A wire network of nine cells at flux 1/12 per square

· 1 · · ·
· 1 · · ·
2 3 4 5 6
3 3 7 8 ·
3 9 · · ·

Equal digits mark the unit squares of one cell, and thin wires follow the cells' outlines. With f = 1/12 flux quanta per square, bound the lowest eigenvalue λ of (−i d/ds − a)², where a is the vector potential along a wire and junctions are Kirchhoff. In a superconductor, λ sets the Little–Parks shift of Tc.

Bounds are rounded outwards (lower ones down, upper ones up). Percentages come from the printed bounds.

From the picture's lower left corner, the junctions are at A(1, 3), B(2, 3), C(3, 3), D(4, 3), E(0, 2), F(2, 2), G(3, 2), H(4, 2), I(2, 1), J(3, 1), K(1, 0). A ring of length P whose flux is δ from an integer costs at least (2πδ/P)². Share out each wire's kinetic energy among rings:

cells enclosed | wires | P | flux | level | share | share×level ≥
1 | AB AB′ | 6 | 1/6 | π²/324 | 1/2 | 0.0152
2 | AE AE′ | 4 | 1/12 | π²/576 | 1/2 | 0.0085
6 | DH DH′ | 4 | 1/12 | π²/576 | 1/2 | 0.0085
8 | GH GJ HJ | 4 | 1/12 | π²/576 | 3/10 | 0.0051
9 | IK IK′ | 4 | 1/12 | π²/576 | 1/2 | 0.0085
1, 3 | AB′ AE BF EK FI IK′ | 14 | 1/2 | π²/196 | 1/5 | 0.0100
5, 8 | CD CG DH GJ HJ | 6 | 1/6 | π²/324 | 3/10 | 0.0091
7, 8 | FG FI GH HJ IJ | 6 | 1/6 | π²/324 | 1/10 | 0.0030
2, 3, 9 | AB AE′ BF EK FI IK | 10 | 1/2 | π²/100 | 1/10 | 0.0098
3, 4, 5 | AB AE BC CD DH EK FG FI GH IK′ | 14 | 1/2 | π²/196 | 1/10 | 0.0050
4, 5, 6 | BC BF CD DH′ FG GH | 8 | 1/4 | π²/256 | 3/10 | 0.0115
1, 2, 3, 4 | AB′ AE′ BC CG EK FG FI IK′ | 16 | 2/3 | π²/576 | 1/10 | 0.0017
1, 3, 7, 9 | AB′ AE BF EK FG GJ IJ IK | 16 | 2/3 | π²/576 | 1/10 | 0.0017
2, 3, 4, 7 | AB AE′ BC CG EK GJ IJ IK′ | 12 | 7/12 | 25π²/5184 | 1/10 | 0.0047
2, 3, 4, 9 | AB AE′ BC CG EK FG FI IK | 12 | 7/12 | 25π²/5184 | 1/10 | 0.0047
3, 4, 7, 9 | AB AE BC CG EK GJ IJ IK | 12 | 7/12 | 25π²/5184 | 1/10 | 0.0047
4, 5, 6, 7 | BC BF CD DH′ FI GH GJ IJ | 10 | 1/3 | π²/225 | 1/10 | 0.0043
4, 5, 7, 8 | BC BF CD DH FI HJ IJ | 8 | 1/3 | π²/144 | 1/10 | 0.0068
5, 6, 7, 8 | CD CG DH′ FG FI HJ IJ | 10 | 1/3 | π²/225 | 1/10 | 0.0043
1, 2, 3, 7, 8, 9 | AB′ AE′ BF EK FG GH HJ IJ IK | 18 | 5/6 | π²/2916 | 1/10 | 0.0003

No wire's shares may exceed 1 in all, and each wire collects share×level from every ring through it. The phase θ is for later.

wire | cells beside it | ℓ | θ = 2πf∫x dy | share used | cost per probability
AB | 1, 3 | 1 | 0 | 1 | 0.0152 + 0.0098 + 0.0050 + 0.0047 + 0.0047 + 0.0047 = 0.0441
AB′ | 1 | 5 | −π/3 | 1 | 0.0152 + 0.0100 + 0.0017 + 0.0017 + 0.0003 = 0.0289
AE | 2, 3 | 2 | −π/6 | 1 | 0.0085 + 0.0100 + 0.0050 + 0.0017 + 0.0047 = 0.0299
AE′ | 2 | 2 | 0 | 1 | 0.0085 + 0.0098 + 0.0017 + 0.0047 + 0.0047 + 0.0003 = 0.0297
BC | 4 | 1 | 0 | 1 | 0.0050 + 0.0115 + 0.0017 + 0.0047 + 0.0047 + 0.0047 + 0.0043 + 0.0068 = 0.0434
BF | 3, 4 | 1 | −π/3 | 1 | 0.0100 + 0.0098 + 0.0115 + 0.0017 + 0.0043 + 0.0068 + 0.0003 = 0.0444
CD | 5 | 1 | 0 | 1 | 0.0091 + 0.0050 + 0.0115 + 0.0043 + 0.0068 + 0.0043 = 0.0410
CG | 4, 5 | 1 | −π/2 | 4/5 | 0.0091 + 0.0017 + 0.0047 + 0.0047 + 0.0047 + 0.0043 = 0.0292
DH | 5, 6 | 1 | −2π/3 | 1 | 0.0085 + 0.0091 + 0.0050 + 0.0068 = 0.0294
DH′ | 6 | 3 | −5π/6 | 1 | 0.0085 + 0.0115 + 0.0043 + 0.0043 = 0.0286
EK | 3 | 3 | 0 | 1 | 0.0100 + 0.0098 + 0.0050 + 0.0017 + 0.0017 + 0.0047 + 0.0047 + 0.0047 + 0.0003 = 0.0426
FG | 4, 7 | 1 | 0 | 1 | 0.0030 + 0.0050 + 0.0115 + 0.0017 + 0.0017 + 0.0047 + 0.0043 + 0.0003 = 0.0322
FI | 3, 7 | 1 | −π/3 | 1 | 0.0100 + 0.0030 + 0.0098 + 0.0050 + 0.0017 + 0.0047 + 0.0043 + 0.0068 + 0.0043 = 0.0496
GH | 5, 8 | 1 | 0 | 1 | 0.0051 + 0.0030 + 0.0050 + 0.0115 + 0.0043 + 0.0003 = 0.0292
GJ | 7, 8 | 1 | −π/2 | 1 | 0.0051 + 0.0091 + 0.0017 + 0.0047 + 0.0047 + 0.0043 = 0.0296
HJ | 8 | 2 | −2π/3 | 1 | 0.0051 + 0.0091 + 0.0030 + 0.0068 + 0.0043 + 0.0003 = 0.0286
IJ | 7 | 1 | 0 | 4/5 | 0.0030 + 0.0017 + 0.0047 + 0.0047 + 0.0043 + 0.0068 + 0.0043 + 0.0003 = 0.0298
IK | 9 | 2 | −π/3 | 1 | 0.0085 + 0.0098 + 0.0017 + 0.0047 + 0.0047 + 0.0003 = 0.0297
IK′ | 3, 9 | 2 | −π/6 | 1 | 0.0085 + 0.0100 + 0.0050 + 0.0017 + 0.0047 = 0.0299

The cheapest wire bounds the whole, so λ ≥ 0.0286, set by DH′ and HJ. From above, London's trial state has constant modulus. If its phase winds (0, 0, 1, 0, 0, 0, 0, 0, 0) times around the cells, its loop currents 2πj obey Kirchhoff's equations, with lengths as resistances and winding − flux as the source:

6j₁ − j₃ = −1/6
4j₂ − 2j₃ = −1/12
−j₁ − 2j₂ + 10j₃ − j₄ − j₇ − 2j₉ = 1 − 1/3
−j₃ + 4j₄ − j₅ − j₇ = −1/12
−j₄ + 4j₅ − j₆ − j₈ = −1/12
−j₅ + 4j₆ = −1/12
−j₃ − j₄ + 4j₇ − j₈ = −1/12
−j₅ − j₇ + 4j₈ = −1/12
−2j₃ + 4j₉ = −1/12

Thus j ≈ (−0.016759, 0.012222, 0.066111, −0.019498, −0.042584, −0.031479, −0.018187, −0.036026, 0.012222), and Σj×(right side) ≈ 0.05714. Times 4π², over the total length 32, this gives λ ≤ 0.07050. The windings (0, 0, 0, 0, 0, 0, 0, 0, 0) give the next-lowest value, 0.08166.

Solving on each wire gives an exact count. The levels below k² number Σ⌊kℓ/π⌋ plus the negative pivots of the Hermitian matrix with diagonal Σ cot kℓ and off-diagonals −Σexp(iθ)/sin kℓ.

Here every kℓ is below π, so only the pivots count.

k | pivots, A to K | count
0.2486 | 7.96, 9.41, 10.1, 7.32, 1.98, 8.90, 10.7, 3.99, 8.68, 0.786, 0.0063 | 0
0.2487 | 7.96, 9.40, 10.1, 7.32, 1.97, 8.89, 10.7, 3.98, 8.68, 0.780, −0.0093 | 1

The count gives 0.061801 ≤ λ ≤ 0.061852. The rings reach 46% of that upper bound, and London's exceeds it by 14%.

The three methods at this and other fields:

flux f | rings' bound, best shares | λ | London's bound | windings
1/20 | 0.0159 | 0.0282 to 0.0283 | 0.0294 | (0, 0, 0, 0, 0, 0, 0, 0, 0)
1/12 | 0.0300 | 0.061801 to 0.061852 | 0.0705 | (0, 0, 1, 0, 0, 0, 0, 0, 0)
1/10 | 0.0341 | 0.0668 to 0.0669 | 0.0694 | (0, 0, 1, 0, 0, 0, 0, 0, 0)
1/5 | 0.0415 | 0.133 to 0.134 | 0.200 | (0, 0, 1, 0, 0, 0, 0, 0, 0)
3/10 | 0.0725 | 0.202 to 0.203 | 0.335 | (1, 0, 2, 0, 1, 0, 0, 0, 0)
2/5 | 0.0390 | 0.190 to 0.191 | 0.364 | (1, 0, 2, 0, 1, 0, 1, 0, 0)
1/2 | 0.0329 | 0.178 to 0.179 | 0.418 | (1, 0, 2, 0, 1, 0, 1, 0, 1)